Sums of squares for the gap of a 4-state chain with a matrix-product ground state

On an infinite chain with the states |0⟩, |1⟩, |2⟩, |3⟩, Ω has amplitudes ⋯A(s₁)A(s₂)⋯, where
A(0) = [[1,1], [1,0]]
A(1) = [[1,2], [0,1]]
A(2) = [[0,1], [0,1]]
A(3) = [[1,1], [1,2]]
In H = Σhᵢ, each h projects 2 adjacent sites on the kernel of their density matrix in Ω. Bound the bulk gap Δ.

All bounds are rounded outwards (lower ones down, upper ones up). The percentage width comes from the printed bounds, as does the percentage after “at least”, which is rounded down.

The entries of A(s₁)A(s₂) give the 2-site states that occur in Ω:
(1,1): 2|00⟩ + |01⟩ + 2|03⟩ + 3|10⟩ + |11⟩ + 3|13⟩ + |20⟩ + |23⟩ + 2|30⟩ + |31⟩ + 2|33⟩
(1,2): |00⟩ + 3|01⟩ + 2|02⟩ + 3|03⟩ + |10⟩ + 4|11⟩ + 3|12⟩ + 5|13⟩ + |21⟩ + |22⟩ + 2|23⟩ + |30⟩ + 3|31⟩ + 2|32⟩ + 3|33⟩
(2,1): |00⟩ + |01⟩ + |03⟩ + |10⟩ + |13⟩ + |20⟩ + |23⟩ + 3|30⟩ + |31⟩ + 3|33⟩
(2,2): |00⟩ + 2|01⟩ + |02⟩ + |03⟩ + |11⟩ + |12⟩ + 2|13⟩ + |21⟩ + |22⟩ + 2|23⟩ + |30⟩ + 4|31⟩ + 3|32⟩ + 5|33⟩
They span 4 of 16 dimensions. Products of length 1 span all 2×2 matrices and 2 sites have exactly 4 zero-energy states. So on any longer stretch those differ only by their end indices, and Ω is the infinite chain's only one. The range of h is the orthogonal complement, spanned by these vectors:
|21⟩ − |22⟩
|00⟩ + |11⟩ − |13⟩
|00⟩ − |01⟩ + |03⟩ − |10⟩
|00⟩ − |03⟩ + |12⟩ − |21⟩
|01⟩ + |02⟩ − |12⟩ − |23⟩
|01⟩ − |02⟩ − |20⟩ − |21⟩
|01⟩ − |02⟩ + |21⟩ − |23⟩
|10⟩ + |12⟩ − |13⟩ + |21⟩
|20⟩ + |21⟩ − |31⟩ + |32⟩
|00⟩ + |01⟩ − |03⟩ − |20⟩ + |23⟩ − |31⟩
|01⟩ − |21⟩ − |22⟩ − |30⟩ − |31⟩ + |33⟩
|01⟩ − |02⟩ − |11⟩ + |12⟩ + |20⟩ + |31⟩ − |33⟩

The transfer map E(X) = ΣA(s)XA(s)ᵀ is [[3,4,4,7], [2,3,2,5], [2,2,3,5], [2,2,2,6]] on X₁₁,X₁₂,X₂₁,X₂₂. From x(x − 1)²(x − 13) = 0 its top eigenvalue is λ = 13, with left eigenvector L = [[6,7], [7,16]] and right R = [[3,2], [2,2]]. The next in modulus is 1, so the correlation length is 0.390.

One site has density matrix [[172,187,98,292], [187,230,124,335], [98,124,72,190], [292,335,190,540]]/1014. A single mode Σₓe^(ikx)(Oₓ − ⟨O⟩)Ω is orthogonal to Ω, so Δ is at most its energy f/S, where f and S are the Fourier sums over all x of ⟨O₀†HOₓ⟩ and of the connected Cₓ = ⟨O₀†Oₓ⟩. Cₓ and S come from unrounded values. The 9 best distinct bounds from the |s⟩⟨t|, with k the best multiple of π/2 or π/3 for each O:
O | ⟨O⟩ | C₀, C₁, C₂ | f | k | S | Δ ≤
|0⟩⟨2| | 49/507 | 0.0617, −0.00191, −0.000191 | 0.0758 − 0.0118 cos k | 0 | 0.0574 | 1.12
|0⟩⟨3| | 146/507 | 0.450, −0.0125, −0.000529 | 0.559 − 0.0781 cos k | 0 | 0.423 | 1.14
|1⟩⟨0| | 0.184 | 0.136, 0.00953, 0.000758 | 0.1500 + 0.004332 cos k | 0 | 0.1563 | 0.988
|1⟩⟨1| | 115/507 | 0.175, −0.0152, −0.000622 | 0.202 − 0.0426 cos k | 0 | 0.144 | 1.11
|1⟩⟨2| | 62/507 | 0.0561, −0.00555, −0.000482 | 0.0658 − 0.0180 cos k | 0 | 0.0439 | 1.09
|1⟩⟨3| | 0.330 | 0.423, 0.0163, 0.000734 | 0.461 − 0.0309 cos k | 0 | 0.458 | 0.940
|3⟩⟨1| | 0.330 | 0.118, 0.0163, 0.000734 | 0.142 + 0.0248 cos k | 0 | 0.152 | 1.10
|3⟩⟨2| | 95/507 | 0.0359, 0.00813, 0.000370 | 0.0434 + 0.0137 cos k | 0 | 0.0530 | 1.08
|3⟩⟨3| | 90/169 | 0.249, −40/28561, −10/28561 | 0.310 − 0.0227 cos k | 0 | 0.245 | 1.18
Optimizing a plane wave of one tensor B that replaces the A's on 1, 2, 3, 4 sites (12, 48, 192, 768 parameters, 4 s) gives Δ ≤ 0.76108, 0.760964, 0.760963, 0.760963 at k = 0.

A short certificate, checked exactly, is M = {h₁,h₂} + 0.2h₁ + 0.18h₂ ≥ 0, with h² = h. The anticommutators have total weight 1 at distance 1, as in H², and farther terms commute and have products ≥ 0. So the translates of M add up to at most H² − 0.62H, and Δ ≥ 0.62.

Lower bounds. Let εₘ be the least nonzero level of m consecutive terms with open ends. Terms more than 1 apart commute, so their products are ≥ 0, and ‖h‖ ≤ 1. Squaring the block and adding its translates, as Knabe did, then gives Δ ≥ (mεₘ − 1)/(m − 1). Gosset and Mozgunov's weights j(m + 1 − j) on the terms give (25/18)(ε₃ − 3/10) at m = 3. More flexibly, a semidefinite program makes Σᵢⱼhᵢhⱼ/(m − |i − j|) − γΣhᵢ/m + Y⊗1 − 1⊗Y ≥ 0 on the block, where Y acts on the excited states of m − 1 terms, within each class of strings that they connect. Over all translates Y cancels and only distant products are missing, so H² ≥ γH and Δ ≥ γ.
m | largest matrix | εₘ ≥ | Knabe | Gosset–Mozgunov | unknowns in Y | γ | seconds
2 | 64 | 0.8140 | 0.628 | 0.628 | 78 | 0.7535 | 0.06
3 | 256 | 0.7991 | 0.698 | 0.693 | 1830 | 0.760912 | 4

What mattered at m = 3. Each version of that inequality is limited by a worst block state (uncertified), whose products at distance 0, 1, … add up to about the best γ, in units of its energy. With Y = 0 it has 26, 50, 24% of its energy on successive terms, whereas Y forces equal shares.
version | products by distance | γ
Y = 0 | 1.000, −0.301, 0.0003 | 0.699
no products beyond distance 1 | 1.000, −0.242 | 0.7584
full | 1.000, −0.239, 0.0002 | 0.760912

So 0.760912 ≤ Δ ≤ 0.760963, a width of 0.0067% of the upper bound. The level ε₃ exceeds Δ by at least 5.0%. A ring of 7 sites has gap 0.760963 (uncertified).